Certified correlations of the spin-1 Heisenberg comb

Each cell n ∈ ℤ has spins aₙ and bₙ of length 1 (ħ = 1), and

H = Σₙ [aₙ·aₙ₊₁ + aₙ·bₙ].

Bound the mean of O = aₙ·bₙ, averaged over n, in every ground state, and then other correlations.

Bounds are rounded outwards (lower ones down, upper ones up). Widths come from the printed bounds.

The spectrum of O runs from −2 to 1. A matrix-product state of bond dimension χ = 48 has energy at most U = −2.6157 per cell. A ground state of H is a trial state for H + tΣₙO, so if that operator's energy is at least L(t), then t⟨O⟩ ≥ L(t) − U.

For t = 2, that operator is the sum of the translates of

K = a₁·a₂ + 3 a₁·b₁.

For total spin 1, with a₁ + b₁ of length 0, 1 or 2, the matrix is [[−6, −2√3/3, 0], [−2√3/3, −7/2, −√15/6], [0, −√15/6, 3/2]]. The sectors of K begin at −4 for total spin 0, −6.459 for 1, −√7 ≈ −2.646 for 2 and 4 for 3. The lowest is a root of λ³ + 8λ² + 5λ − 32. So ⟨O⟩ ≥ (−6.459 + 2.6157)/2 ≥ −1.922.

For t = −0.5, take

K = 0.5 a₁·a₂ + 0.5 a₂·a₃ + 0.5 a₂·b₂.

The cluster also holds b₁, which this operator leaves free but the sectors count. The lowest sectors of K begin at −2 for total spin 1, −2 for 2 and −2 for 3. So ⟨O⟩ ≤ (−2 + 2.6157)/(−0.5) ≤ −1.231.

Averaged over translations, any state's density matrix on the consecutive sites a₁, b₁, a₂, b₂, a₃, b₃, a₄ (written a₁…a₄) has equal marginals on its first and last five spins. Minimizing the energy over all such matrices, at round values of t picked with hindsight from the optimization below, gives:

t | L(t) | ⟨O⟩
−1 | −1.501 | ≤ −1.114
−0.5 | −1.948 | ≤ −1.335
−0.2 | −2.3659 | ≤ −1.249
0.2 | −2.9892 | ≥ −1.868
0.5 | −3.492 | ≥ −1.753
1 | −4.375 | ≥ −1.760

With t optimized for each side, and shown rounded, the interval closes as follows. Each row rests on separate certificates, which are not printed. Widths are fractions of the operator's spectral range.

best cluster tried of each length, by L(0) | L(0) | best t (lower, upper) | ⟨O⟩ | width | time
a₁b₁a₂ | −3.00001 | 2.9, −0.744 | −1.912 to −0.704 | 40% | 0.04 s
a₁…b₂ | −3.00001 | 2.9, −0.744 | −1.912 to −0.704 | 40% | 0.06 s
a₁…a₃ | −2.730 | 1.078, −0.63 | −1.807 to −1.243 | 19% | 0.1 s
b₁…a₄ | −2.688 | 0.79, −0.50 | −1.774 to −1.314 | 15% | 0.3 s
a₁…a₄ | −2.670 | 0.6426, −0.444 | −1.746 to −1.338 | 14% | 2 s

Without any U, a₁…a₄ allows −2 to 1; with U = −1.99999 (χ = 1), −2 to −0.522 (valid, but perhaps not optimal); with U = −2.492 (χ = 2), −1.871 to −1.122; with U = −2.587 (χ = 4), −1.785 to −1.279; with U = −2.604 (χ = 8), −1.764 to −1.313.

The same method bounds other means. The last two columns, from the density matrix that gives L(0) and from the trial state, are uncertified.

operator | spectral range | proved on a₁…a₄ | width | at L(0) | trial state
aₙ·aₙ₊₁ | 3 | −1.277 to −0.869 | 14% | −1.109 | −1.042
aₙ·bₙ | 3 | −1.746 to −1.338 | 14% | −1.561 | −1.574
(aₙ·bₙ)² | 3 | 2.355 to 3.283 | 31% | 2.820 | 2.857
bₙ·aₙ₊₁ | 3 | 0.744 to 0.983 | 8.0% | 0.903 | 0.848
(bₙ·aₙ₊₁)² | 3 | 1 to 1.076 | 2.5% | 1.006 | 1.014
bₙ·bₙ₊₁ | 3 | −1.277 to −0.827 | 15% | −1.109 | −1.004
bₙ·aₙ₊₂ | 3 | −1.120 to −0.460 | 22% | −0.837 | −0.647
aₙ·aₙ₊₂ | 3 | 0.469 to 0.966 | 17% | 0.811 | 0.610
bₙ·bₙ₊₂ | 3 | 0.423 to 0.967 | 18% | 0.811 | 0.660

These averages over n have consequences. The spins aₙ and bₙ are entangled for at least some n, as −1.338 < −1, the limit for separable states.